Certified correlations of the spin-(½, 1) XXZ two-leg ladder with single-ion anisotropy

Each cell n ∈ ℤ has spins aₙ and bₙ of lengths ½ and 1 (ħ = 1), and

H = Σₙ [aˣₙaˣₙ₊₁ + aʸₙaʸₙ₊₁ + bˣₙbˣₙ₊₁ + bʸₙbʸₙ₊₁ + 3 (aᶻₙaᶻₙ₊₁ + bᶻₙbᶻₙ₊₁) + 2 (aˣₙbˣₙ + aʸₙbʸₙ) + 6 aᶻₙbᶻₙ − 0.5 (bᶻₙ)²].

Bound the mean of O = bᶻₙbᶻₙ₊₁, averaged over n, in every ground state, and then other correlations.

Bounds, including those on probabilities, are rounded outwards (lower ones down, upper ones up). Widths and probabilities come from the printed bounds.

The spectrum of O runs from −1 to 1. A matrix-product state of bond dimension χ = 32 has energy at most U = −7.492 per cell. A ground state of H is a trial state for H + tΣₙO, so if that operator's energy is at least L(t), then t⟨O⟩ ≥ L(t) − U.

For t = 2, that operator is the sum of the translates of

K = aˣ₂aˣ₃ + aʸ₂aʸ₃ + 0.5 (bˣ₁bˣ₂ + bʸ₁bʸ₂) + 0.5 (bˣ₂bˣ₃ + bʸ₂bʸ₃) + 3 aᶻ₂aᶻ₃ + 2.75 bᶻ₁bᶻ₂ + 2.25 bᶻ₂bᶻ₃ + 1.75 (aˣ₂bˣ₂ + aʸ₂bʸ₂) + 0.25 (aˣ₃bˣ₃ + aʸ₃bʸ₃) + 5.5 aᶻ₂bᶻ₂ + 0.5 aᶻ₃bᶻ₃ + 2.5 (bᶻ₁)² − 5 (bᶻ₂)² + 2 (bᶻ₃)².

The lowest sectors of K begin at −9.295 for total Sᶻ = 0, −9.465 for ±1 and −7.439 for ±2. So ⟨O⟩ ≥ (−9.465 + 7.492)/2 ≥ −0.987.

For t = −1, take

K = aˣ₂aˣ₃ + aʸ₂aʸ₃ + 0.46 (bˣ₁bˣ₂ + bʸ₁bʸ₂) + 0.54 (bˣ₂bˣ₃ + bʸ₂bʸ₃) + 3 aᶻ₂aᶻ₃ + 1.1 bᶻ₁bᶻ₂ + 0.9 bᶻ₂bᶻ₃ + 1.6 (aˣ₂bˣ₂ + aʸ₂bʸ₂) + 0.4 (aˣ₃bˣ₃ + aʸ₃bʸ₃) + 4.88 aᶻ₂bᶻ₂ + 1.12 aᶻ₃bᶻ₃ + 0.98 (bᶻ₁)² − 2.22 (bᶻ₂)² + 0.74 (bᶻ₃)².

The lowest sectors of K begin at −6.583 for total Sᶻ = 0, −6.582 for ±1 and −4.129 for ±2. So ⟨O⟩ ≤ (−6.583 + 7.492)/(−1) ≤ −0.909.

Averaged over translations, any state's density matrix on the consecutive sites a₁, b₁, a₂, b₂, a₃, b₃, a₄ (written a₁…a₄) has equal marginals on its first and last five spins. Minimizing the energy over all such matrices, at round values of t picked with hindsight from the optimization below, gives:

t | L(t) | ⟨O⟩
−1 | −6.544 | ≤ −0.948
−0.5 | −7.016 | ≤ −0.952
−0.2 | −7.3021 | ≤ −0.949
0.2 | −7.6860 | ≥ −0.970
0.5 | −7.976 | ≥ −0.968
1 | −8.460 | ≥ −0.968

With t optimized for each side, and shown rounded, the interval closes as follows. Each row rests on separate certificates, which are not printed. Widths are fractions of the operator's spectral range.

best cluster tried of each length, by L(0) | L(0) | best t (lower, upper) | ⟨O⟩ | width | time
a₁…b₂ | −7.719 | 14, −2.62 | −0.994 to −0.779 | 11% | 0.1 s
b₁…b₃ | −7.503 | 1.5, −0.93 | −0.975 to −0.936 | 2.0% | 0.3 s
b₁…a₄ | −7.4966 | 0.88, −0.65 | −0.970 to −0.945 | 1.3% | 0.6 s
a₁…a₄ | −7.4937 | 0.52, −0.43 | −0.967 to −0.952 | 0.75% | 2 s

Without any U, a₁…a₄ allows −1 to 1; with U = −7.24999 (χ = 1), −1 to −0.822; with U = −7.471 (χ = 2), −0.982 to −0.929.

The same method bounds other means. The last two columns, from the density matrix that gives L(0) and from the trial state, are uncertified.

operator | spectral range | proved on a₁…a₄ | width | at L(0) | trial state
aˣₙaˣₙ₊₁ + aʸₙaʸₙ₊₁ | 1 | −0.046 to −0.024 | 2.2% | −0.035 | −0.034
bˣₙbˣₙ₊₁ + bʸₙbʸₙ₊₁ | 2.828 | −0.159 to −0.114 | 1.6% | −0.136 | −0.132
aᶻₙaᶻₙ₊₁ | 0.5 | −0.2383 to −0.2327 | 1.1% | −0.2356 | −0.2359
bᶻₙbᶻₙ₊₁ | 2 | −0.967 to −0.952 | 0.75% | −0.960 | −0.961
aˣₙbˣₙ + aʸₙbʸₙ | 1.414 | −0.181 to −0.147 | 2.4% | −0.164 | −0.162
aᶻₙbᶻₙ | 1 | −0.4890 to −0.4839 | 0.51% | −0.4866 | −0.4870
(bᶻₙ)² | 1 | 0.9736 to 0.9817 | 0.81% | 0.9778 | 0.9785
bᶻₙaᶻₙ₊₁ | 1 | 0.4684 to 0.4777 | 0.93% | 0.4732 | 0.4739
bˣₙaˣₙ₊₁ + bʸₙaʸₙ₊₁ | 1.414 | 0.0135 to 0.0205 | 0.50% | 0.0168 | 0.0160

These averages over n have consequences. The spin bₙ has z component 0 with mean probability 1.8 to 2.7%.